A ladder of bounds on the lowest ¹A₁, ³B₂ and ¹B₂ levels of Li₂⁴⁺ beside a charge −1/2 (isosceles triangle with apex angle 90°, R = 1.25 bohr)

Two electrons move in the continuum around fixed point charges: Li(1) and Li(2) are each a distance R from X, at an angle of 90°, where R = 1.25. In atomic units Ĥ = h₁ + h₂ + 1/r₁₂, with h = −∇²/2 − 3/r_Li(1) + (1/2)/r_X − 3/r_Li(2). Energies omit the Coulomb energy among the centres, −2·(3/2)/1.25 + 9/1.7678 ≈ 2.691. The point group is C2v, with Li(1) at (0, 0.88, −0.07), X at (0, 0, 0.82) and Li(2) at (0, −0.88, −0.07). In each of the sectors ¹A₁ (totally symmetric), ³B₂ (transforming like y) and ¹B₂, the levels are E₀ ≤ E₁ ≤ …, with each multiplet counted once. Enclose E₀.

Bounds are rounded outwards (lower ones and ρ down, upper ones up). Percentage gaps come from the printed numbers.

The simplest bound drops the negative charge, which only repels the electrons, and unites the other centres. With the hydrogen-like g_A = −∇²/2 − 6/r_A, h ≥ (1/2)g_Li(1) + (1/2)g_Li(2), so dropping the electrons' own repulsion and filling each g's shells gives at least −36 for singlets (1s²) and −22.5 for triplets (1s 2s). The states of h below −1.14 are counted by the eigenvalues above 1 of its Birman–Schwinger kernel. Expanding that in 1518 Sturmians, with a bound on the rest, shows that eigenvalue number 15 is at most 0.98, so there are only 14: 7×a₁ + 3×b₂ + 3×b₁ + a₂. Gaussian orbitals |i⟩ approximate those, and 3×a₁ + 3×b₂ + a₂ + b₁ more allow for correlation. Bounds on their residuals prove h ≥ Σ eᵢ|i⟩⟨i| − 1.14(1 − P), where P projects on all 22. These are the main ones used below, with their radius about the centre of |charge|, their mean inverse distance from each kind of centre (which shows where they sit) and their e:

orbital | √⟨r²⟩ | ⟨1/r_Li(1)⟩ | ⟨1/r_X⟩ | e
1a₁ | 1.00 | 1.74 | 0.83 | −5.959
1b₂ | 1.06 | 1.85 | 0.78 | −5.649
2a₁ | 1.50 | 0.82 | 0.59 | −2.503
3a₁ | 1.5 | 0.83 | 0.96 | −2.273
2b₂ | 2.4 | 0.61 | 0.44 | −1.877

¹A₁ has 10·11/2 (a₁⊗a₁) + 6·7/2 (b₂⊗b₂) + 4·5/2 (b₁⊗b₁) + 2·3/2 (a₂⊗a₂) = 89 configurations. ³B₂ has 10·6 (a₁⊗b₂) + 4·2 (b₁⊗a₂) = 68 configurations. ¹B₂ has 10·6 (a₁⊗b₂) + 4·2 (b₁⊗a₂) = 68 configurations. Without repulsion a configuration has its bare energy, the sum of its e. A state with an electron outside P is only known to lie above −5.959 − 1.14 = −7.099, a ceiling on every bound from these orbitals. Bazley's projection restores part of the repulsion: by Cauchy–Schwarz, 1/r₁₂ is at least the operator that is (Q r₁₂ Q)⁻¹ on a set Q of configurations and 0 elsewhere, so that replacement lowers every level.

Alone in Q, a configuration is lifted by 1/⟨r₁₂⟩, which is less than its true ⟨1/r₁₂⟩, while the others stay at their bare energies. The lowest few are:

sector | configuration | bare | ⟨r₁₂⟩ | bare + 1/⟨r₁₂⟩ | ⟨1/r₁₂⟩
¹A₁ | (1a₁)² | −5.959 − 5.959 = −11.918 | 1.251 | −11.12 | 1.21
¹A₁ | (1b₂)² | −5.649 − 5.649 = −11.298 | 1.303 | −10.53 | 1.27
¹A₁ | 1a₁ 2a₁ | −5.959 − 2.503 = −8.462 | 1.588 | −7.83 | 0.849
¹A₁ | 1a₁ 3a₁ | −5.959 − 2.273 = −8.232 | 1.614 | −7.61 | 0.865
³B₂ | 1a₁ 1b₂ | −5.959 − 5.649 = −11.608 | 1.831 | −11.06 | 0.586
³B₂ | 1b₂ 2a₁ | −5.649 − 2.503 = −8.152 | 1.711 | −7.57 | 0.696
³B₂ | 1b₂ 3a₁ | −5.649 − 2.273 = −7.922 | 1.740 | −7.35 | 0.709
³B₂ | 1a₁ 2b₂ | −5.959 − 1.877 = −7.836 | 2.372 | −7.41 | 0.516
¹B₂ | 1a₁ 1b₂ | −5.959 − 5.649 = −11.608 | 0.7277 | −10.23 | 1.88
¹B₂ | 1b₂ 2a₁ | −5.649 − 2.503 = −8.152 | 1.631 | −7.54 | 0.821
¹B₂ | 1b₂ 3a₁ | −5.649 − 2.273 = −7.922 | 1.625 | −7.31 | 0.841
¹B₂ | 1a₁ 2b₂ | −5.959 − 1.877 = −7.836 | 2.353 | −7.41 | 0.586

With Q made of all configurations of the lowest orbitals (16 s in all), each sector's first two levels are bounded as follows:

orbitals | size of Q in ¹A₁ | E₀ ≥ | E₁ ≥ | size of Q in ³B₂ | E₀ ≥ | E₁ ≥ | size of Q in ¹B₂ | E₀ ≥ | E₁ ≥
1 | 1 | −11.298 | −11.119 | 0 | −11.608 | −8.152 | 0 | −11.608 | −8.152
2 | 2 | −11.153 | −10.138 | 1 | −11.062 | −8.152 | 1 | −10.234 | −8.152
3 | 4 | −11.151 | −10.122 | 2 | −11.059 | −7.922 | 2 | −10.221 | −7.922
4 | 5 | −11.151 | −10.121 | 2 | −11.059 | −7.922 | 2 | −10.221 | −7.922
6 | 12 | −11.138 | −10.097 | 4 | −11.048 | −7.836 | 4 | −10.201 | −7.836
9 | 18 | −11.138 | −10.077 | 13 | −11.046 | −7.567 | 13 | −10.179 | −7.551
14 | 41 | −11.137 | −10.068 | 24 | −11.044 | −7.557 | 24 | −10.171 | −7.541
18 | 60 | −11.123 | −10.032 | 46 | −11.035 | −7.547 | 46 | −10.134 | −7.533
22 | 89 | −11.117 | −9.937 | 68 | −11.032 | −7.537 | 68 | −10.033 | −7.523

For a normalized ψ of K symmetrized correlated Gaussians, λ = ⟨Ĥ⟩ is an upper bound and r = (Ĥ − λ)ψ is the residual. If λ < ρ ≤ E₁, then (Ĥ − E₀)(Ĥ − ρ) ≥ 0, which gives Temple's E₀ ≥ λ − ‖r‖²/(ρ − λ). Even with half its kinetic energy, h is certified to stay above −11.7. So with T the electrons' kinetic energy and any s > 0, Ĥ + c ≥ (T + s)/2 for c = 23.4 + s/2. Dividing the product by Ĥ + c discounts the residual's short wavelengths, and gives the weighted bound E₀ ≥ λ − μ(ρ + c)/(ρ − λ) for a certified μ ≥ 2⟨r|(T + s)⁻¹|r⟩. Both norms are rounded up far enough to cover the rounding of λ.

¹A₁ has ρ = −9.937, s = 5 and c = 25.9:

K | λ | ‖r‖² | μ | Temple's bound | weighted bound | seconds
4 | −11.023 | 29.5 | 0.127 | −38.2 | −12.890 | 0.2
8 | −11.087 | 15.4 | 0.0338 | −24.5 | −11.557 | 0.4
16 | −11.1001 | 7.46 | 0.00709 | −17.52 | −11.1975 | 1
32 | −11.10295 | 3.48 | 0.000723 | −14.09 | −11.11285 | 2.0
64 | −11.103213 | 1.18 | 6.35×10⁻⁵ | −12.12 | −11.104083 | 4.6
128 | −11.1032355 | 0.511 | 6.86×10⁻⁶ | −11.542 | −11.1033294 | 19
256 | −11.1032376 | 0.324 | 1.28×10⁻⁶ | −11.382 | −11.1032552 | 75

In the last row ρ − λ = 1.1662376, so the weighted bound subtracts 1.28×10⁻⁶·15.963/1.1662376 ≤ 0.0000176.

³B₂ has ρ = −7.537, s = 5 and c = 25.9:

K | λ | ‖r‖² | μ | Temple's bound | weighted bound | seconds
2 | −10.832 | 43.8 | 0.419 | −24.2 | −13.168 | 0.1
4 | −10.979 | 29.1 | 0.107 | −19.44 | −11.550 | 0.2
8 | −11.0199 | 13.6 | 0.0125 | −14.93 | −11.0859 | 0.5
16 | −11.0243 | 6.09 | 0.00227 | −12.78 | −11.0363 | 1
32 | −11.02522 | 2.39 | 0.000253 | −11.711 | −11.02656 | 2.5
64 | −11.025323 | 1.02 | 1.93×10⁻⁵ | −11.318 | −11.025425 | 7.3
128 | −11.0253296 | 0.483 | 2.40×10⁻⁶ | −11.164 | −11.0253423 | 22

In the last row ρ − λ = 3.4883296, so the weighted bound subtracts 2.40×10⁻⁶·18.363/3.4883296 ≤ 0.0000127.

¹B₂ has ρ = −7.523, s = 5 and c = 25.9:

K | λ | ‖r‖² | μ | Temple's bound | weighted bound | seconds
4 | −9.817 | 25.5 | 0.127 | −21.0 | −10.835 | 0.2
8 | −9.866 | 13.1 | 0.0271 | −15.46 | −10.079 | 0.5
16 | −9.8769 | 7.68 | 0.00735 | −13.14 | −9.9343 | 1
32 | −9.87991 | 2.72 | 0.000864 | −11.04 | −9.88665 | 2.1
64 | −9.880246 | 1.36 | 8.88×10⁻⁵ | −10.458 | −9.880939 | 6.1
128 | −9.8802767 | 0.560 | 1.05×10⁻⁵ | −10.118 | −9.8803586 | 19
256 | −9.8802800 | 0.295 | 2.20×10⁻⁶ | −10.006 | −9.8802972 | 68

In the last row ρ − λ = 2.3572800, so the weighted bound subtracts 2.20×10⁻⁶·18.377/2.3572800 ≤ 0.0000172.

Here are the lower bounds together. In brackets is each one's gap to the best upper bound, relative to the ionization energy (the ion's ground energy, from a separate trial function, less this level's upper bound: −5.958 + 11.103 = 5.145 for ¹A₁, −5.958 + 11.025 = 5.067 for ³B₂, −5.958 + 9.880 = 3.922 for ¹B₂).

method | ¹A₁ | ³B₂ | ¹B₂
united positive centres | −36 (484%) | −22.5 (226%) | −36 (666%)
bare | −11.918 (16%) | −11.608 (11%) | −11.608 (44%)
Bazley, one configuration | −11.298 (3.8%) | −11.062 (0.72%) | −10.234 (9.0%)
Bazley, 22 orbitals | −11.117 (0.27%) | −11.032 (0.13%) | −10.033 (3.9%)
Temple | −11.382 (5.4%) | −11.164 (2.7%) | −10.006 (3.2%)
weighted | −11.1032552 (0.00034%) | −11.0253423 (0.00025%) | −9.8802972 (0.00044%)
E₀ ∈ | [−11.1032552, −11.1032376] | [−11.0253423, −11.0253296] | [−9.8802972, −9.8802800]

³B₂ − ¹A₁ is in [0.0778953, 0.0779256], and the first row whose bound on ³B₂ proves that order is "Bazley, one configuration". ¹B₂ − ¹A₁ is in [1.2229404, 1.2229752], and the first row whose bound on ¹B₂ proves that order is "Bazley, one configuration". The lowest triplet is ³B₂, as the same methods give ³B₁ ≥ −7.837, ³A₁ ≥ −7.828 and ³A₂ ≥ −7.544. The last trial functions have these means, which are not bounds (Σ runs over the electrons, and equivalent centres are averaged):

state | kinetic energy | r₁₂ | 1/r₁₂ | Σ1/r_Li(1) | Σ1/r_X
¹A₁ | 8.549 | 1.78 | 0.642 | 3.517 | 1.617
³B₂ | 9.087 | 1.86 | 0.574 | 3.581 | 1.596
¹B₂ | 7.464 | 0.855 | 1.576 | 3.287 | 1.605